Making a bootstrap see the offset charge of a Cooper-pair box with Josephson energy −3 cos φ + 0.5 cos 2φ

An island has H = 4(n − g)² + V in units of e²/2C, with V = −3 cos φ + 0.5 cos 2φ and offset charge g = 0.2. The phase has period 2π, and n = −i d/dφ counts Cooper pairs, with no cut-off. Bound the ground energy E₀.

Bounds, including those on the charging energy, ε and the shift, are rounded outwards (lower ones down, upper ones up). Gaps and percentages come from the printed numbers.

The charging energy is 4n² − 1.6n + 0.16. With u = exp(iφ), n − g has the same commutators as n, so squares alone can't prove more than the ground energy at g = 0. But charges are integers, which makes P = n(n − 1) nonnegative.

Subtracting
  0.1n(n − 1)
leaves the charging energy 3.9n² − 1.5n + 0.16, which is at least 0.0157 for all real n. Its offset can only raise the energy, so E₀ ≥ 0.0157 + min ε, where ε is the local energy of any exp F under 3.9n² + V. Take
  F = 0.56 cos φ − 0.04 cos 2φ
  ∂F = −0.56 sin φ + 0.08 sin 2φ
  ε = −0.624 − 0.64128 cos φ + 0.48752 cos 2φ − 0.17472 cos 3φ + 0.01248 cos 4φ
A sum of squares proves ε ≥ −1.11, so E₀ ≥ −1.0943. With more harmonics,
  F = 0.65 cos φ − 0.08 cos 2φ + 0.01 cos 3φ
  ε = −0.87555 − 0.04068 cos φ − 0.000175 cos 2φ − 0.0546 cos 3φ + 0.12597 cos 4φ − 0.01872 cos 5φ + 0.001755 cos 6φ
Now ε ≥ −1.03, so E₀ ≥ −1.0143. On the charge states −1, 0, 1, 2,
  H = [5.76, −1.5, 0.25, 0; −1.5, 0.16, −1.5, 0.25; 0.25, −1.5, 2.56, −1.5; 0, 0.25, −1.5, 12.96],
and the vector (0.21, 1, 0.44, 0.03) gives E₀ ≤ −0.81309.

Level L imposes ⟨O†O⟩ ≥ 0 on products of up to L of V's exponentials, or up to L − 1 and one charge, and ⟨O†PO⟩ ≥ 0 on products of up to L − 1. The duals are checked exactly. The gap is the distance to the best upper bound, relative to the shift E₀(g) − E₀(0) ≈ 0.0680.

L | free moments | lower bound without P | with P | gap | seconds
1 | 8 | −1.005 | −1.004 | 2.8 | 0.01
2 | 20 | −0.8830 | −0.8175 | 0.059 | 0.03
3 | 32 | −0.881453 | −0.813489 | 3.9×10⁻⁴ | 0.07
4 | 44 | −0.881442967 | −0.813462260 | 1.4×10⁻⁶ | 0.1

A trial state with |n| ≤ 30 gives E₀ ≤ −0.813462168. At g = 0, the last bound without P and a similar trial state put E₀(0) in [−0.881442967, −0.881442914], so the shift lies in [0.067980654, 0.067980799]. At level 2 the heaviest term with P is about 1.2 O†PO, with O ≈ 1 − 0.1u − 0.2u⁻¹, rounded to tenths and without any smaller terms.

kept at level 3 (selected cases) | lower bound | part of the full gain
no P | −0.88146 | 0%
only ⟨P⟩ ≥ 0 | −0.88088 | 0.9%
⟨O†PO⟩ with up to one exponential | −0.81476 | 98.1%
everything | −0.81349 | 100%

The last optimum without P has ⟨n⟩ = g and ⟨n(n − 1)⟩ = −0.010, which no integer charge allows.

As the offset varies:

g | E₀, from level 3 and a trial state
0.1 | [−0.863331, −0.863310]
0.3 | [−0.7462867, −0.7462797]
0.4 | [−0.6863521, −0.6863508]
0.5 | [−0.6618672, −0.6618667]